The transverse-field Ising model on an 11-site fragment of the square lattice, at Γ = 0.5

With Pauli matrices on 11 sites, H = C − Γ Σ Xᵢ and C = Σ J ZᵢZⱼ over 12 bonds:
J = 1 on 1–3, 2–3, 2–5, 3–6, 4–5, 4–8, 7–10, 8–11, 9–10, 10–11
J = −1 on 5–6, 7–8
Bound the lowest energy E₀.

Bounds are rounded outwards (lower ones down, upper ones up), and the values g(b) are rounded down before they are summed. Errors come from the printed bounds.

C is least, −8, in 32 configurations, such as {3,5,7,8,9} down, which frustrates 5–6, 10–11. So −8 − 11×0.5 = −13.5 ≤ E₀ ≤ −8. Give each site half of its bonds' energy, of size at most ½Σ|J|. Xᵢ anticommutes with that, so E₀ ≥ −2×√(0.5² + 0.5²) − 5×√(0.5² + 1²) − 4×√(0.5² + 1.5²) ≥ −13.329. That ignores frustration. Sharing out only 0.4C, and bounding the rest by C's minimum, E₀ ≥ −0.6×8 − 2×√(0.5² + 0.2²) − 5×√(0.5² + 0.4²) − 4×√(0.5² + 0.6²) ≥ −12.203.

No off-diagonal element is positive, so E₀ ≥ min Hψ/ψ over configurations, for any ψ > 0 (Barta). Take ψ = r^(C/2) with r = 0.522. If flipping site i raises C by 2bᵢ, then Hψ/ψ = Σ g(bᵢ) with g(b) = −b/2 − 0.5×0.522ᵇ, which is at least −1.572 at b = 3, −1.137 at 2, −0.761 at 1, −0.5 at 0, −0.458 at −1, −0.835 at −2, −2.016 at −3. The worst configuration at each value of C:
C | configurations | down spins of the worst | Hψ/ψ
−8 | 32 | {3,5,7,8,9} | 2g(3) + 3g(2) + 4g(1) + 2g(0) ≥ −10.599
−6 | 128 | {3,5,7,8} | 2g(3) + 3g(2) + 2g(1) + 2g(0) + 2g(−1) ≥ −9.993
−4 | 256 | {3,10} | 2g(3) + 2g(2) + 2g(1) + 2g(0) + 2g(−1) + g(−2) ≥ −9.691
−2 | 384 | {1,2,4} | g(3) + 2g(2) + 3g(1) + 2g(0) + g(−1) + g(−2) + g(−3) ≥ −10.438
0 | 448 | {3,7,9} | g(3) + g(2) + 3g(1) + 2g(0) + g(−1) + 2g(−2) + g(−3) ≥ −10.136
2 | 384 | {3} | g(3) + g(2) + g(1) + 2g(0) + 3g(−1) + 2g(−2) + g(−3) ≥ −9.53
4 | 256 | {1,6,7,9} | 4g(1) + 2g(0) + 3g(−2) + 2g(−3) ≥ −10.581
6 | 128 | {1,6} | 2g(1) + 2g(0) + 2g(−1) + 3g(−2) + 2g(−3) ≥ −9.975
8 | 32 | {} | 2g(0) + 4g(−1) + 3g(−2) + 2g(−3) ≥ −9.369
So Barta's bound is E₀ ≥ −10.599.

The eigenvector certifies −10.02513 ≤ E₀ ≤ −10.02512. It has mean X ≈ 0.54, and weight ≈ 0.67 on the 32 minima of C. Optimized Barta and Rayleigh bounds, with sizes counted after symmetry, and errors from that upper end relative to the 2.02512 that it gains below −8:
  log ψ ∝ C (1 parameter): −10.594 (28%) and −9.846 (8.8%)
  a weight per bond (6 parameters): −10.430 (20%) and −9.902 (6.1%)
  + ZᵢZⱼ at distance 2 (13 parameters): −10.197 (8.5%) and −10.003 (1.1%)
  + all ZᵢZⱼ (30 parameters): −10.173 (7.3%) and −10.013 (0.60%)
  + any function of each bᵢ (32 parameters, 0.2 s): −10.070 (2.2%) and −10.0189 (0.31%)
Minimizing ⟨H⟩ subject only to ⟨O†O⟩ ≥ 0 needs no enumeration. It gives −10.874 (42%; 96 moments) with O spanned by 1 and single Paulis, −10.531 (25%; 176 moments) with bond ZZ too and −10.043 (0.88%; 932 moments, 0.3 s) with all bond strings.

The two simple lower bounds at other fields, each retuned, with wC shared out among the sites and the rest bounded by C's minimum:
Γ | w | anticommutation ≥ | r | Barta ≥ | E₀ ≤
0.25 | 0.2 | −10.11 | 0.405 | −9.07 | −8.76
1 | 0.8 | −16.41 | 0.66 | −14.53 | −13.76
3 | 1 | −35.32 | 0.8504 | −34.41 | −33.98
10 | 1 | −110.73 | 0.9513 | −110.44 | −110.29